Bottom of the lowest band, from local energies, in a hexagonal lattice with plane group p6

A particle in the infinite continuum has H = −∇² + V, where

V = 1.5 C₁ + C₂
C₁ = cos 2x + cos 2y + cos(2x − 2y)
C₂ = cos(3x − 2y) + cos(2x + y) + cos(x − 3y)

The coordinates are the phases bᵢ·r of the cell's reciprocal basis, so ∇² = ∂x² + ∂x∂y + ∂y², with energies in units of ħ²b₁²/2m. Reciprocal vectors G = (h, j) have integer entries, and |G|² = h² + hj + j². Bound the least energy E₀, which is measured from V's mean.

Bounds are rounded outwards (lower ones down, upper ones up). Percentages come from the printed numbers.

Term by term V ≥ −(1.5×3 + 1×3) = −7.5, and subdividing the cell proves V ≥ v = −3.76. To improve on E₀ ≥ −3.76, write H = (∇ + ∇S)†·(∇ + ∇S) + ε, with S real and periodic. Here ε = V + ∇²S − |∇S|² is the local energy of exp(−S). The first term is nonnegative and annihilates exp(−S), so min ε ≤ E₀ ≤ max ε (Barta).

Build S from C₁ and C₂. Each symmetrized wave C below has −∇²C = tC, so its coefficient in ∇Cᵢ·∇Cⱼ is that in CᵢCⱼ times (tᵢ + tⱼ − t)/2.

wave | t | size at most
C₁ | 4 | 3
C₂ | 7 | 3
C₃ = cos x + cos y + cos(x − y) | 1 | 3
C₄ = cos(2x − y) + cos(x − 2y) + cos(x + y) | 3 | 3
C₅ = cos 3x + cos 3y + cos(3x − 3y) | 9 | 3
C₆ = cos(4x − 2y) + cos(2x − 4y) + cos(2x + 2y) | 12 | 3
C₇ = cos(4x − y) + cos(3x − 4y) + cos(x + 3y) | 13 | 3
C₈ = cos 4x + cos 4y + cos(4x − 4y) | 16 | 3
C₉ = cos(5x − 2y) + cos(3x − 5y) + cos(2x + 3y) | 19 | 3
C₁₀ = cos(5x − y) + cos(4x − 5y) + cos(x + 4y) | 21 | 3
C₁₁ = cos(5x − 4y) + cos(4x + y) + cos(x − 5y) | 21 | 3
C₁₂ = cos(6x − 4y) + cos(4x + 2y) + cos(2x − 6y) | 28 | 3

C₁² = 3/2 + C₁ + C₆ + (1/2) C₈, so |∇C₁|² = 6 + 2 C₁ − 2 C₆ − 2 C₈
C₁C₂ = (1/2) C₃ + (1/2) C₄ + (1/2) C₅ + (1/2) C₇ + (1/2) C₉ + (1/2) C₁₁, so ∇C₁·∇C₂ = (5/2) C₃ + 2 C₄ + (1/2) C₅ − (1/2) C₇ − 2 C₉ − (5/2) C₁₁
C₂² = 3/2 + C₂ + C₁₀ + (1/2) C₁₂, so |∇C₂|² = 21/2 + (7/2) C₂ − (7/2) C₁₀ − (7/2) C₁₂

For S = s₁C₁ + s₂C₂, ε has mean −6 s₁² − 10.5 s₂², and its terms include C₁ times 1.5 − 4 s₁ − 2 s₁² and C₂ times 1 − 7 s₂ − 3.5 s₂².

The coefficients 0.375 and 1/7 would make ∇²S cancel V. Tuned for a term-by-term estimate, S = 0.17 C₁ + 0.13 C₂ gives
ε = −0.35085 + 0.7622 C₁ + 0.03085 C₂ − 0.1105 C₃ − 0.0884 C₄ − 0.0221 C₅ + 0.0578 C₆ + 0.0221 C₇ + 0.0578 C₈ + 0.0884 C₉ + 0.05915 C₁₀ + 0.1105 C₁₁ + 0.05915 C₁₂.
The waves add up to at most 4.4069 in size, so E₀ ≥ −4.758, which is no better than v.

Tuned for the true minimum, S = 0.23 C₁ + 0.12 C₂ gives
ε = −0.4686 + 0.4742 C₁ + 0.1096 C₂ − 0.138 C₃ − 0.1104 C₄ − 0.0276 C₅ + 0.1058 C₆ + 0.0276 C₇ + 0.1058 C₈ + 0.1104 C₉ + 0.0504 C₁₀ + 0.138 C₁₁ + 0.0504 C₁₂.
Subdivision proves −1.263 ≤ ε ≤ 2.23 everywhere.

Since min ε is concave in S, it can be maximized numerically, and then proved by subdivision. The listed waves join S in order of their terms' sizes in the last ε above. The shortfall is measured from the upper end of −0.77066 ≤ E₀ ≤ −0.77065, which Ritz's method and a Schur complement give in 453 fully symmetric functions (the ground state is positive, so it has that symmetry).

waves in S | rounded coefficients of C₁, C₂ | E₀ ≥ | relative shortfall | time
C₁ and C₂ | 0.23, 0.11 | −1.256 | 63% | 25 ms
+ C₃, C₁₁ | 0.25, 0.13 | −1.210 | 57% | 42 ms
+ C₄, C₆, C₉ | 0.26, 0.12 | −0.978 | 27% | 48 ms
+ C₅, C₇, C₈, C₁₀, C₁₂ | 0.29, 0.12 | −0.859 | 11% | 0.1 s
+ 12 more from the previous row's ε | 0.30, 0.12 | −0.797 | 3.4% | 1.1 s
+ 24 more from the previous row's ε | 0.31, 0.13 | −0.7757 | 0.66% | 4.9 s

Second-order perturbation theory gives −1.5²×(3/2)/4 − 1²×(3/2)/7 ≈ −1.058, which is provably too low, by about 37% of |E₀|.

Scale V by λ, and compare the first row's bound and relative shortfall with those of the Schur complement on the 6 functions of least t, which lowers λV among the rest to a floor proved afresh for each λ. Barta's bounds use the unrounded coefficients.

λ | E₀ at most | floor of λV | rounded coefficients in S | Barta | Schur
0.25 | −0.061027 | −0.938 | 0.078, 0.035 | −0.1258 (106%) | −0.061052 (0.041%)
1 | −0.77065 | −3.76 | 0.23, 0.11 | −1.256 (63%) | −0.785 (1.9%)
4 | −7.01 | −15.1 | 0.59, 0.29 | −8.60 (23%) | −10.90 (55%)
16 | −43.1 | −60.1 | 1.3, 0.63 | −45.4 (5.3%) | −68.5 (59%)

Barta's bound is the higher only at λ = 4 and 16.